From DQG towards DQG+T1+T2, one inequality at a time: tricarbon monoxide (CCCO) with C3–O at 2 Å, (8e, 8o)

The model geometry is linear, with these bond lengths in Å: C1–C2 1.28; C2–C3 1.30; C3–O 1.15. From there C3–O is set to 2 Å, the pieces moving rigidly. H is the Coulomb Hamiltonian of 8 electrons in the 8 natural orbitals of a ¹A₁ CASSCF/cc-pVDZ solution, with 9 inner orbitals (7 a₁, 1 b₁, 1 b₂) kept full. This finite model is defined by its integrals in double precision, and its lower bounds say nothing about the continuum.

Orbitals (C2v labels; main atomic weights):
1 (a₁): σ(C2–C3); C3 2s 35%, C2 2p 34%, C3 2p 16%
2 (b₁), 3 (b₂): O 2pπ
4 (a₁): σ(C3–O); O 2p 36%, C3 2p 36%
5 (a₁): σ*(C3–O); O 2p 63%, C3 2s 17%
6 (b₁), 7 (b₂): π*(C2–C3, C3–O); C3 2p 62%, C1 2p 14%
8 (a₁): σ*(C2–C3); C2 2s 32%, C3 2p 27%, C2 2p 20%

The determinant Φ with occupations |22220000⟩ lies at −187.9811 hartree. E is H's lowest singlet eigenvalue, in millihartree (mEh) from there, and −E will be called the correlation energy. Starting from the DQG lower bound, how much does each short violated inequality of type T1 or T2 buy?

Energy bounds are rounded outwards (lower ones down, upper ones up). The gaps and percentages that follow come from the printed numbers.

⟨H⟩ is linear in the one- and two-electron density matrices (the moments), so its minimum under conditions that every state obeys is a lower bound, here certified in interval arithmetic. The minimizing moments are called the optimum. With annihilators a, occupations n = a†a and their total N, ⟨B†B⟩ ≥ 0 for any linear combination B of monomials aa (D), a†a† (Q) or a†a (G). For aaa (T1) or a†aa (T2), the three-electron terms cancel in ⟨B†B + BB†⟩ ≥ 0. The moments are spin-invariant, and obey the sum rules ⟨X(N − 8)⟩ = ⟨XS_z⟩ = 0 for X = 1 or a†a.

Full CI (492 ¹A₁ functions) gives a state Ψ with the leading weights |22220000⟩ 0.824, |21211100⟩ 0.035, |22111010⟩ 0.035, |22202000⟩ 0.025, |21120110⟩ 0.016, |20220200⟩ 0.0084 and occupations 1.990, 1.893, 1.893, 1.834, 0.183, 0.099, 0.099, 0.008. Ψ proves E ≤ −186.81 and is numerically exact, so a lower bound's gap to that is its own slack. DQG gives E ≥ −210.61, a gap of 13% of the correlation energy, and DQG+T1+T2 gives E ≥ −190.88 (2.2%, in 1.4 s). Each step below finds a few monomials that expose a violation in the last optimum, imposes the condition on all their combinations (a small block of its matrix), and minimizes again. Progress is given as a share of the way from DQG to DQG+T1+T2. Moments are uncertified, and those of the DQG optimum include the occupations 1.984, 1.872, 1.872, 1.806, 0.212, 0.121, 0.121, 0.013.

Step 1. The optimum violates T1 on orbitals 2, 3 [O 2pπ], 4 [σ(C3–O)] and 5 [σ*(C3–O)]. Take B₁ = a₄↑a₃↓a₃↑, B₂ = a₄↑a₂↓a₂↑ and B₃ = a₅↓a₅↑a₄↑ (braces are anticommutators).
rounded mean of | Ψ | DQG
{B₁†, B₁} = n₃↑n₃↓n₄↑ + (1−n₃↑)(1−n₃↓)(1−n₄↑) = 1 − n₃↑ − n₃↓ − n₄↑ + n₃↑n₃↓ + n₃↑n₄↑ + n₃↓n₄↑ | 0.865 | 0.845
{B₂†, B₂} = n₂↑n₂↓n₄↑ + (1−n₂↑)(1−n₂↓)(1−n₄↑) | 0.865 | 0.845
{B₃†, B₃} = n₄↑n₅↑n₅↓ + (1−n₄↑)(1−n₅↑)(1−n₅↓) | 0.017 | 0.005
{B₁†, B₂} = [n₄↑ + (1−n₄↑)]a†₃↑a†₃↓a₂↓a₂↑ = a†₃↑a†₃↓a₂↓a₂↑ | 0.007 | 0.007
{B₁†, B₃} = [n₄↑ + (1−n₄↑)]a†₃↑a†₃↓a₅↓a₅↑ = a†₃↑a†₃↓a₅↓a₅↑ | −0.073 | −0.070
{B₂†, B₃} = [n₄↑ + (1−n₄↑)]a†₂↑a†₂↓a₅↓a₅↑ = a†₂↑a†₂↓a₅↓a₅↑ | −0.073 | −0.070
For B = B₁ + B₂ + 9B₃, the last column gives ⟨B†B + BB†⟩ = 0.845 + 0.845 + 81×0.005 + 2×0.007 − 18×0.070 − 18×0.070 = −0.411, against 0.493 in Ψ. Then E ≥ −210.50, up by 0.11, and 0.6% of the way.

Step 2. The optimum violates T1 on orbitals 1 [σ(C2–C3)], 6 [π*(C2–C3, C3–O)] and 8 [σ*(C2–C3)]. For B = a₈↑a₆↓a₁↑, {B†, B} = n₁↑n₆↓n₈↑ + (1−n₁↑)(1−n₆↓)(1−n₈↑) = 1 − n₁↑ − n₆↓ − n₈↑ + n₁↑n₆↓ + n₁↑n₈↑ + n₆↓n₈↑ has the mean 0.001 in Ψ, but −0.003 in that optimum. Then E ≥ −210.36, up by 0.14, and 1.3% of the way.

Step 3. The optimum violates T1 on orbitals 1 [σ(C2–C3)], 7 [π*(C2–C3, C3–O)] and 8 [σ*(C2–C3)]. For B = a₈↑a₇↑a₁↓, {B†, B} = n₁↓n₇↑n₈↑ + (1−n₁↓)(1−n₇↑)(1−n₈↑) = 1 − n₁↓ − n₇↑ − n₈↑ + n₁↓n₇↑ + n₁↓n₈↑ + n₇↑n₈↑ has the mean 0.001 in Ψ, but −0.004 in that optimum. Then E ≥ −210.13, up by 0.23, and 2.4% of the way.

Step 4. The optimum violates T2 on orbitals 3 [O 2pπ], 4 [σ(C3–O)] and 7 [π*(C2–C3, C3–O)]. Take B₁ = a†₄↓a₄↑a₃↑ and B₂ = a†₇↓a₇↑a₃↑.
rounded mean of | Ψ | after step 3
{B₁†, B₁} = n₃↑n₄↑(1−n₄↓) + (1−n₃↑)(1−n₄↑)n₄↓ = n₄↓ + n₃↑n₄↑ − n₃↑n₄↓ − n₄↑n₄↓ | 0.0268 | 0.0221
{B₂†, B₂} = n₃↑n₇↑(1−n₇↓) + (1−n₃↑)(1−n₇↑)n₇↓ | 0.0074 | 0.0024
{B₁†, B₂} = [n₃↑ + (1−n₃↑)]a†₄↑a†₇↓a₇↑a₄↓ = a†₄↑a†₇↓a₇↑a₄↓ | 0.0061 | 0.0111
In the last column the cross term's size exceeds the Cauchy–Schwarz limit √(0.0221×0.0024) = 0.0073. For B = B₁ − 2B₂, ⟨B†B + BB†⟩ = 0.0221 + 4×0.0024 − 4×0.0111 = −0.0127, against 0.0320 in Ψ. Then E ≥ −210.13, with no visible gain.

Step 5. The optimum violates T2 on orbitals 2, 3 [O 2pπ], 4 [σ(C3–O)] and 7 [π*(C2–C3, C3–O)]. Take B₁ = a†₂↓a₃↑a₂↑, B₂ = a†₄↓a₄↑a₃↑ and B₃ = a†₇↓a₇↑a₃↑.
rounded mean of | Ψ | after step 4
{B₁†, B₁} = n₂↑(1−n₂↓)n₃↑ + (1−n₂↑)n₂↓(1−n₃↑) = n₂↓ − n₂↑n₂↓ + n₂↑n₃↑ − n₂↓n₃↑ | 0.0297 | 0.0290
{B₂†, B₂} = n₃↑n₄↑(1−n₄↓) + (1−n₃↑)(1−n₄↑)n₄↓ | 0.0268 | 0.0225
{B₃†, B₃} = n₃↑n₇↑(1−n₇↓) + (1−n₃↑)(1−n₇↑)n₇↓ | 0.0074 | 0.0053
{B₁†, B₂} = −[n₃↑ + (1−n₃↑)]a†₂↑a†₄↓a₄↑a₂↓ = −a†₂↑a†₄↓a₄↑a₂↓ | 0.0125 | 0.0157
{B₁†, B₃} = −[n₃↑ + (1−n₃↑)]a†₂↑a†₇↓a₇↑a₂↓ = −a†₂↑a†₇↓a₇↑a₂↓ | −0.0023 | −0.0054
{B₂†, B₃} = [n₃↑ + (1−n₃↑)]a†₄↑a†₇↓a₇↑a₄↓ = a†₄↑a†₇↓a₇↑a₄↓ | 0.0061 | 0.0109
For B = B₁ − B₂ + 2B₃, the last column gives ⟨B†B + BB†⟩ = 0.0290 + 0.0225 + 4×0.0053 − 2×0.0157 − 4×0.0054 − 4×0.0109 = −0.0239, against 0.0275 in Ψ. Then E ≥ −210.03, up by 0.10, and 2.9% of the way.

Step 6. The optimum violates T2 on orbitals 3 [O 2pπ], 4 [σ(C3–O)], 5 [σ*(C3–O)] and 7 [π*(C2–C3, C3–O)]. Take B₁ = a†₅↓a₇↑a₄↑, B₂ = a†₅↓a₅↑a₃↑ and B₃ = a†₅↓a₇↑a₅↑.
rounded mean of | Ψ | after step 5
{B₁†, B₁} = n₄↑(1−n₅↓)n₇↑ + (1−n₄↑)n₅↓(1−n₇↑) = n₅↓ − n₄↑n₅↓ + n₄↑n₇↑ − n₅↓n₇↑ | 0.0564 | 0.0732
{B₂†, B₂} = n₃↑n₅↑(1−n₅↓) + (1−n₃↑)(1−n₅↑)n₅↓ | 0.0449 | 0.0452
{B₃†, B₃} = n₅↑(1−n₅↓)n₇↑ + (1−n₅↑)n₅↓(1−n₇↑) | 0.0264 | 0.0217
{B₁†, B₂} = [(1−n₅↓) + n₅↓]a†₄↑a†₇↑a₅↑a₃↑ = a†₄↑a†₇↑a₅↑a₃↑ | −0.0382 | −0.0552
{B₁†, B₃} = [(1−n₅↓)n₇↑ − n₅↓(1−n₇↑)]a†₄↑a₅↑ = −(n₅↓ − n₇↑)a†₄↑a₅↑ | −0.0135 | −0.0224
{B₂†, B₃} = −[n₅↑(1−n₅↓) − (1−n₅↑)n₅↓]a†₃↑a₇↑ = −(n₅↑ − n₅↓)a†₃↑a₇↑ | 0.0007 | 0.0002
For B = B₁ + B₂ + B₃, the last column gives ⟨B†B + BB†⟩ = 0.0732 + 0.0452 + 0.0217 − 2×0.0552 − 2×0.0224 + 2×0.0002 = −0.0147, against 0.0257 in Ψ. Then E ≥ −209.97, up by 0.06, and 3.2% of the way.

Step 7. The optimum violates T1 on orbitals 2 [O 2pπ], 4 [σ(C3–O)] and 6 [π*(C2–C3, C3–O)]. Take B₁ = a₆↓a₄↑a₂↑ and B₂ = a₆↑a₄↓a₂↑.
rounded mean of | Ψ | after step 6
{B₁†, B₁} = n₂↑n₄↑n₆↓ + (1−n₂↑)(1−n₄↑)(1−n₆↓) = 1 − n₂↑ − n₄↑ − n₆↓ + n₂↑n₄↑ + n₂↑n₆↓ + n₄↑n₆↓ | 0.0204 | 0.0150
{B₂†, B₂} = n₂↑n₄↓n₆↑ + (1−n₂↑)(1−n₄↓)(1−n₆↑) | 0.0075 | 0.0056
{B₁†, B₂} = [n₂↑ + (1−n₂↑)]a†₄↑a†₆↓a₆↑a₄↓ = a†₄↑a†₆↓a₆↑a₄↓ | 0.0061 | 0.0116
In the last column the cross term's size exceeds the Cauchy–Schwarz limit √(0.0150×0.0056) = 0.0092. For B = B₁ − 2B₂, ⟨B†B + BB†⟩ = 0.0150 + 4×0.0056 − 4×0.0116 = −0.0090, against 0.0260 in Ψ. Then E ≥ −209.97, with no visible gain.

Step 8. The optimum violates T2 on orbitals 2 [O 2pπ], 4 [σ(C3–O)], 5 [σ*(C3–O)] and 6 [π*(C2–C3, C3–O)]. Take B₁ = a†₅↓a₆↑a₄↑, B₂ = a†₅↓a₅↑a₂↑ and B₃ = a†₅↓a₆↑a₅↑.
rounded mean of | Ψ | after step 7
{B₁†, B₁} = n₄↑(1−n₅↓)n₆↑ + (1−n₄↑)n₅↓(1−n₆↑) = n₅↓ − n₄↑n₅↓ + n₄↑n₆↑ − n₅↓n₆↑ | 0.0564 | 0.0740
{B₂†, B₂} = n₂↑n₅↑(1−n₅↓) + (1−n₂↑)(1−n₅↑)n₅↓ | 0.0449 | 0.0468
{B₃†, B₃} = n₅↑(1−n₅↓)n₆↑ + (1−n₅↑)n₅↓(1−n₆↑) | 0.0264 | 0.0231
{B₁†, B₂} = [(1−n₅↓) + n₅↓]a†₄↑a†₆↑a₅↑a₂↑ = a†₄↑a†₆↑a₅↑a₂↑ | −0.0382 | −0.0560
{B₁†, B₃} = [(1−n₅↓)n₆↑ − n₅↓(1−n₆↑)]a†₄↑a₅↑ = −(n₅↓ − n₆↑)a†₄↑a₅↑ | −0.0135 | −0.0205
{B₂†, B₃} = −[n₅↑(1−n₅↓) − (1−n₅↑)n₅↓]a†₂↑a₆↑ = −(n₅↑ − n₅↓)a†₂↑a₆↑ | 0.0007 | −0.0003
For B = B₁ + B₂ + B₃, the last column gives ⟨B†B + BB†⟩ = 0.0740 + 0.0468 + 0.0231 − 2×0.0560 − 2×0.0205 − 2×0.0003 = −0.0097, against 0.0257 in Ψ. Then E ≥ −209.93, up by 0.04, and 3.4% of the way.

Some later steps, taken in the same way:
step | type | the block's lowest eigenvalue | E ≥ | of the way | gap over −E
10 | T2 | −0.0026 | −209.85 | 3.9% | 12%
15 | T1 | −0.0055 | −209.42 | 6.0% | 12%
20 | T2 | −0.00083 | −209.27 | 6.8% | 12%
30 | T1 | −0.0023 | −208.84 | 9.0% | 12%
40 | T1 | −0.00081 | −208.43 | 11% | 12%

At step 10, withdrawing the block of step 1, 2, 3, 4, 5, 6, 7 or 8 would cost 0.23, 0.30, 0.25, under 0.01, 0.10, 0.09, under 0.01 or 0.06 mEh. After step 40, the whole matrices still have an eigenvalue of −0.012 in T1 and −0.023 in T2.